A lower bound from overlapping impurity models for a pentagonal prism in the Hubbard model

The 10 sites have one orbital each, and the 15 bonds are 1–2–3–4–5, 6–7–8–9–10, 1–5, 1–6, 2–7, 3–8, 4–9, 5–10 and 6–10. The Hamiltonian is H = −t Σ hᵢⱼ + U Σ nᵢ↑nᵢ↓, where hᵢⱼ = Σσ (c†ᵢσ cⱼσ + h.c.) hops along a bond. Here t = −1 and U = 2, so energies are in units of |t|.

We bound E₀, the lowest energy of this finite lattice model with eight electrons, by writing H as small impurity models plus free electrons.

Bounds are rounded outwards (lower ones down, upper ones up). Gaps and their percentages come from the printed numbers.

The one-electron levels are −2.618 (twice), −0.618 (twice), −0.382 (twice), 1, 1.618 (twice) and 3, so eight free electrons close a shell below a gap of 0.236. The best determinant found, with Sᶻ = 2, gives −10.072 and a Lanczos vector of spin 0 over 44,100 determinants gives E₀ ≤ −10.462. The difference, 0.390, serves as the correlation energy.

Let P be the spin-summed density matrix of free electrons at a temperature τ. For τ = 0.3, the best of seven tried for single sites, the chemical potential is −0.50 and the occupations, each rounded from its full value, are over 1.99 (×2), 1.19 (×2), 0.80 (×2), 0.01 and under 0.01 (×3). In P, site i is tied to just one other orbital, its bath fᵢ ∝ Σ Pᵢⱼcⱼ over j ≠ i. Since 2n↑n↓ = (n − 1)² + (n − 1), we take from H, for each site, the two-orbital piece (nᵢ − 1)² − vΣσ(c†ᵢσfᵢσ + h.c.) + a(nᵢ − 1) + b(Σσ f†ᵢσfᵢσ − 1), with fᵢ normalized. What remains has no interaction, and the lowest energies of all the parts add up to a lower bound, although the fᵢ overlap. A piece's lowest energy is taken over all electron numbers. Below, fᵢ is row i of 100P, rounded and without its smallest entries, for the first of the equivalent sites; v, a and b are tuned; and the slack is the piece's mean in the symmetry-averaged trial state less its bound.

sites | fᵢ ∝ | v | a | b | energy ≥ | slack
1, 2, 3, 4, 5, 6, 7, 8, 9, 10 | −46c₂ − 46c₅ − 32c₆ + 8c₇ + 8c₈ + 8c₉ + 8c₁₀ + 7c₃ + 7c₄ | 0.27 | 0.76 | 0.15 | −0.2909 | 0.119

The 10 pieces add up to at least −2.909. H's one-body matrix less theirs has eigenvalues e = −2.899 (twice), −1.140 (twice), −1.139 (twice), −0.485, 0.113 (twice) and 1.515, and the remainder is Σ e(n − 1) over those orbitals, plus (U/2)(8 − 10) = −2. With 8 electrons Σ e(n − 1) is at least −7.057, so E₀ ≥ −2 − 7.057 − 2.909 = −11.966. The 10 pieces' slacks add up to 1.190, which is 79% of the 1.504 between this and the upper bound. The pieces take so much hopping that the gap at the Fermi level shrinks from 0.236 to almost nothing in the remainder.

With P unrounded, τ sets how far the baths reach. A piece can also be a bond with its baths (orthogonalized to it and each other), any one-body terms and tuned shares of U. Each bound is found and verified in about 0.05 s for sites and 0.3 s for bonds, and gaps are shares of the correlation energy.

τ | neighbours' share of Σ Pᵢⱼ², i ≠ j | E₀ ≥ from 10 sites | gap | E₀ ≥ from 15 bonds | gap
0.1 | 93% | −12.260 | 461% | −11.099 | 163%
0.2 | 94% | −12.045 | 406% | −11.261 | 205%
0.3 | 94% | −11.959 | 384% | −11.286 | 211%
0.5 | 94% | −12.082 | 415% | −11.286 | 211%
0.7 | 95% | −12.192 | 444% | −11.275 | 208%
1 | 97% | −12.256 | 460% | −11.256 | 204%
2 | 99% | −12.277 | 465% | −11.265 | 206%

At τ = 0.1, the 30 connected triples with their baths (up to six orbitals, 8.1 s) give E₀ ≥ −10.907, a gap of 114%. Without baths, the bounds and gaps are −12.945 (637%) for sites, −12.258 (461%) for bonds, −12.032 (403%) for triples and −11.737 (327%) for connected sets of four. At best, −10.907 ≤ E₀ ≤ −10.462. At other U, the best of those temperatures give:

U | best determinant | E₀ ≤ | τ | E₀ ≥ from sites | gap | τ | E₀ ≥ from bonds | gap
0.5 | −12.144 | −12.198 | 0.1 | −12.493 | 546% | 1 | −12.294 | 178%
1 | −11.345 | −11.545 | 0.2 | −12.285 | 370% | 0.1 | −11.847 | 151%
4 | −7.848 | −8.936 | 0.7 | −11.474 | 233% | 0.1 | −10.191 | 115%
8 | −5.569 | −7.292 | 2 | −10.683 | 197% | 1 | −9.020 | 100%